Quantum bond vibrations in a C₁₈H₁₂²⁺ skeleton with one four-membered ring, one six-membered ring and two seven-membered rings

In a Su–Schrieffer–Heeger model without Coulomb terms, 16 π electrons in all, each of spin ½, move on 18 carbon atoms, bonded along 1–2–3–4–5–6–7–1, 3–12–11–10–9–8–4, 8–16–15–14–13–9, 14–18–17–15. The one-electron matrix h has −t on each of the 21 bonds, and each t is the coordinate of its own untruncated oscillator, with the potential (t − 1)²/κ and the quantum ω. In units of an unstrained bond's hopping, κ = 0.8 and ω = 0.2. Enclose the ground energy E, counted from the free oscillators' zero-point energy.

Bounds are rounded outwards (lower ones down, upper ones up), and both terms of a bond's energy are rounded so as to lower it. The tables' gaps come from the printed numbers.

At t = 1, det(x + h) = x(x¹⁷ − 21x¹⁵ + 178x¹³ − 787x¹¹ − 4x¹⁰ + 1958x⁹ + 44x⁸ − 2755x⁷ − 162x⁶ + 2084x⁵ + 240x⁴ − 734x³ − 136x² + 79x + 16). The occupied Hückel levels are −2.490, −2.198, −1.794, −1.567, −1.425, −1.122, −0.967, −0.413, which give −23.952. A Lewis structure that doubles 1–7, 2–3, 4–8, 5–6, 9–10, 11–12, 13–14, 15–16, at t = 1.8, gives E ≤ −8·2.8 = −22.4.

At any geometry the electrons' energy is at least −tr|X| − 2μ, with X = h − μ, and tr|X| ≤ tr(A + XA⁻¹X)/2 for every matrix A > 0. That is quadratic in the t's, so H lies above a set of softened harmonic oscillators. For μ = 0 and a diagonal A, each atom adds −A/2. A bond gains −ct², with c the mean of 1/A on its two atoms, and its ground energy is −c/(1 − κc) + (ω/2)(√(1 − κc) − 1).
A = 2.3, as in McClelland's bound, gives E ≥ −18·1.15 − 21(0.6667 + 0.0193) = −35.106. Better, take A = 2.2 on the twelve atoms with two bonds and 2.6 on the six atoms with three bonds:
seven bonds of type 2–2: c = 5/11, 1 − κc = 7/11, energy −0.7143 − 0.0203
ten bonds of type 2–3: c = 60/143, 1 − κc = 95/143, energy −0.6316 − 0.0185
four bonds of type 3–3: c = 5/13, 1 − κc = 9/13, energy −0.5556 − 0.0168
So E ≥ −(12·2.2 + 6·2.6)/2 − 7·0.7346 − 10·0.6501 − 4·0.5724 = −34.9328.

From above, relaxing the bonds to t = 1 + κp, with p the bond order, moves the levels to −3.56, −3.15, −2.63, −2.29, −2.08, −1.71, −1.46, −0.91, at an elastic cost of 5.859. From the unrounded levels, that determinant gives E ≤ −29.742, and mixing in states with one phonon and one electron–hole pair gives E ≤ −29.894 (30 ms). The unrounded levels' HOMO–LUMO gap goes from 0.413 to 0.904. The tables give upper minus lower bound relative to the upper bound's gain over Hückel, here 5.942. The choice A = |X|, with μ at the Fermi level, makes the inequality exact at one geometry. At the relaxed one its diagonal is 2.02, 1.91, 2.28, 2.24, 1.92, 2.02, 1.94, 2.21, 2.28, 1.87, 2.03, 1.88, 1.95, 2.17, 2.14, 1.97, 1.85, 1.83. The first two rows are worked above, and the last bound is a separate certificate with a full matrix A.
A | E ≥ | gap
a number | −35.106 | 88%
by number of bonds | −34.9328 | 85%
|X| with every t ≈ 1.45 | no bound: the oscillators are unstable | undefined
|X| at the relaxed geometry | no bound: the oscillators are unstable | undefined
optimized (40 ms) | −30.465 | 9.6%

The optimized A leaves frequencies of 0.34 to 0.84 times ω. Against the determinant it loses 0.723, 6.1% of that in the potential's minimum and 93.9% in zero-point energy, while the phonon admixture gains 0.152. Uncertified:
bonds | Hückel p | relaxed t | mean t in the lower bound
1–2 | 0.67 | 1.54 | 1.53
1–7 | 0.62 | 1.50 | 1.49
2–3 | 0.54 | 1.43 | 1.43
3–4, 8–9 | 0.50 | 1.42 | 1.40
3–12 | 0.53 | 1.41 | 1.41
4–5 | 0.57 | 1.44 | 1.44
4–8 | 0.47 | 1.37 | 1.36
5–6 | 0.66 | 1.54 | 1.52
6–7, 10–11 | 0.63 | 1.49 | 1.49
8–16 | 0.55 | 1.42 | 1.44
9–10 | 0.58 | 1.47 | 1.45
9–13 | 0.50 | 1.37 | 1.39
11–12 | 0.67 | 1.56 | 1.53
13–14 | 0.75 | 1.64 | 1.59
14–15 | 0.43 | 1.35 | 1.32
14–18 | 0.32 | 1.17 | 1.23
15–16 | 0.71 | 1.61 | 1.56
15–17 | 0.34 | 1.19 | 1.24
17–18 | 0.79 | 1.72 | 1.64

one change | range of relaxed t | E ≥, relaxed A | E ≥, optimized A | E ≤ | gap
ω = 0.03 | as above | unstable | −29.859 | −29.768 | 1.6%
ω = 0.3 | as above | unstable | −30.797 | −29.958 | 14%
ω = 0.5 | as above | unstable | −31.424 | −30.071 | 22%
ω = 1 | as above | unstable | −32.853 | −30.293 | 40%
κ = 0.1 | 1.03 to 1.08 | −24.795 | −24.792 | −24.695 | 13%
κ = 0.2 | 1.06 to 1.17 | −25.629 | −25.619 | −25.437 | 12%
κ = 0.3 | 1.08 to 1.25 | −26.455 | −26.438 | −26.179 | 12%
κ = 1.2 | 1.22 to 2.12 | unstable | −33.655 | −32.877 | 8.7%
κ = 1.5 | 1.25 to 2.41 | unstable | −36.047 | −35.120 | 8.3%